Bazley against Temple for masses 1.2, 1 and 200 and charges −1, −1 and 2

In the 3D continuum (ħ = 1), three particles with masses 1.2, 1 and 200 and charges −1, −1 and 2 have
H = 5p₁²/12 + p₂²/2 + p₃²/400 + 1/r₁₂ − 2/r₁₃ − 2/r₂₃.
E is the bottom of the spectrum at zero total momentum.

Final and intermediate bounds are rounded outwards (lower ones down, upper ones up), with the masses around a fixed centre rounded up. Gaps come from the printed bounds.

1. Bazley's projection. Since p₃² = (p₁ + p₂)² = p₁²/5 − p₂²/4 + (5/4)(0.8p₁ + p₂)², the kinetic energy is at least that of masses 1.20 and 1.01 around a fixed centre. Without 1/r₁₂ the ground state is exp(−2.4r₁₃ − 2.02r₂₃), at −2.4 − 2.02 = −4.42, and the next level is 1.515 higher. That alone gives E ≥ −4.42. The bare ground state has ⟨r₁₂⟩ = 3/4.8 + 3/4.04 − (3·2.4² + 7·2.4·2.02 + 3·2.02²)/(2·4.42³) ≤ 1.001, so by Cauchy–Schwarz 1/r₁₂ is at least 1/1.001 times its projector. That lifts this one state and leaves the next level where it is.
E ≥ −4.42 + min(1/1.001, 1.515) ≥ −3.421. It also shows that H's second level is at least −2.905.

2. Screened exponents. For ψ = exp(−2.1r₁₃ − 1.6r₂₃),
Hψ/ψ = −3.134925 − 0.2395/r₁₃ − 0.392/r₂₃ + 1/r₁₂ − 0.0168·cos θ, with θ the angle at 3.
1/r₁₃ has mean and standard deviation 2.1, and 1/r₂₃ has 1.6; cos θ has mean 0 and variance 1/3. These are independent. Particle 2's cloud has the potential 1/r − (1.6 + 1/r)e^(−3.2r), and ⟨1/r₁₂²⟩ = ∫k dk/((1 + k²/17.64)(1 + k²/10.24))².
⟨1/r₁₂⟩ = 2.1·1.6·(2.1² + 3·2.1·1.6 + 1.6²)/3.7³ ≈ 1.13099
⟨1/r₁₂²⟩ = 2·3.36²·6.97/1.85² − 8·3.36⁴·ln(2.1/1.6)/1.85³ ≈ 2.19104, so Var(1/r₁₂) ≈ 0.91190
⟨1/(r₁₂r₁₃)⟩ = 2.1²·1.6·5.3/3.7² ≈ 2.73169, so their covariance is about 0.35661
⟨1/(r₁₂r₂₃)⟩ = 1.6²·2.1·5.8/3.7² ≈ 2.27763, so their covariance is about 0.46805
⟨cos θ/r₁₂⟩ = 3.36²/3.7³ ≈ 0.22288
H's mean is −3.134925 − 0.2395·2.1 − 0.392·1.6 + 1.13099, between −3.135 and −3.134, so E ≤ −3.134. Its variance, about (0.2395·2.1)² + (0.392·1.6)² + 0.0168²/3 + 0.91190 − 0.479·0.35661 − 0.784·0.46805 − 0.0336·0.22288, is at most 1.014.
Temple's inequality, mean − variance/(second level − mean), gives E ≥ −3.135 − 1.014/(3.134 − 2.905) ≥ −7.563.

3. Retuned exponents, aimed at Temple's bound. For ψ = exp(−2.24r₁₃ − 1.57r₂₃),
Hψ/ψ = −64163/19200 − 229/(1875r₁₃) − 0.42215/r₂₃ + 1/r₁₂ − 0.017584·cos θ.
1/r₁₃ has mean and standard deviation 2.24, and 1/r₂₃ has 1.57.
⟨1/r₁₂⟩ = 2.24·1.57·(2.24² + 3·2.24·1.57 + 1.57²)/3.81³ ≈ 1.146670
⟨1/r₁₂²⟩ = 2·3.5168²·7.4825/2.5527² − 8·3.5168⁴·ln(2.24/1.57)/2.5527³ ≈ 2.257915, so Var(1/r₁₂) ≈ 0.94306
⟨1/(r₁₂r₁₃)⟩ = 2.24²·1.57·5.38/3.81² ≈ 2.919631, so their covariance is about 0.35109
⟨1/(r₁₂r₂₃)⟩ = 1.57²·2.24·6.05/3.81² ≈ 2.301191, so their covariance is about 0.50092
⟨cos θ/r₁₂⟩ = 3.5168²/3.81³ ≈ 0.22363
H's mean is −64163/19200 − (229/1875)·2.24 − 0.42215·1.57 + 1.146670, between −3.132 and −3.131, so E ≤ −3.131. Its variance, about ((229/1875)·2.24)² + (0.42215·1.57)² + 0.017584²/3 + 0.94306 − (458/1875)·0.35109 − 0.8443·0.50092 − 0.035168·0.22363, is at most 0.9408.
Temple's inequality gives E ≥ −3.132 − 0.9408/(3.131 − 2.905) ≥ −7.295.

Result: −3.421 ≤ E ≤ −3.134. Relative to the trial state's total binding, 3.134, the gaps are 41.0% (no repulsion), 9.2% (Bazley), 141% (Temple, screened exponents) and 133% (Temple, retuned exponents). A large basis gives −3.192 (uncertified), 0.229 above the lower bound and 0.058 below the upper. By Eckart's inequality, the ground state's weight in exp(−2.1r₁₃ − 1.6r₂₃) is at least (3.134 − 2.905)/(3.421 − 2.905) ≥ 0.44.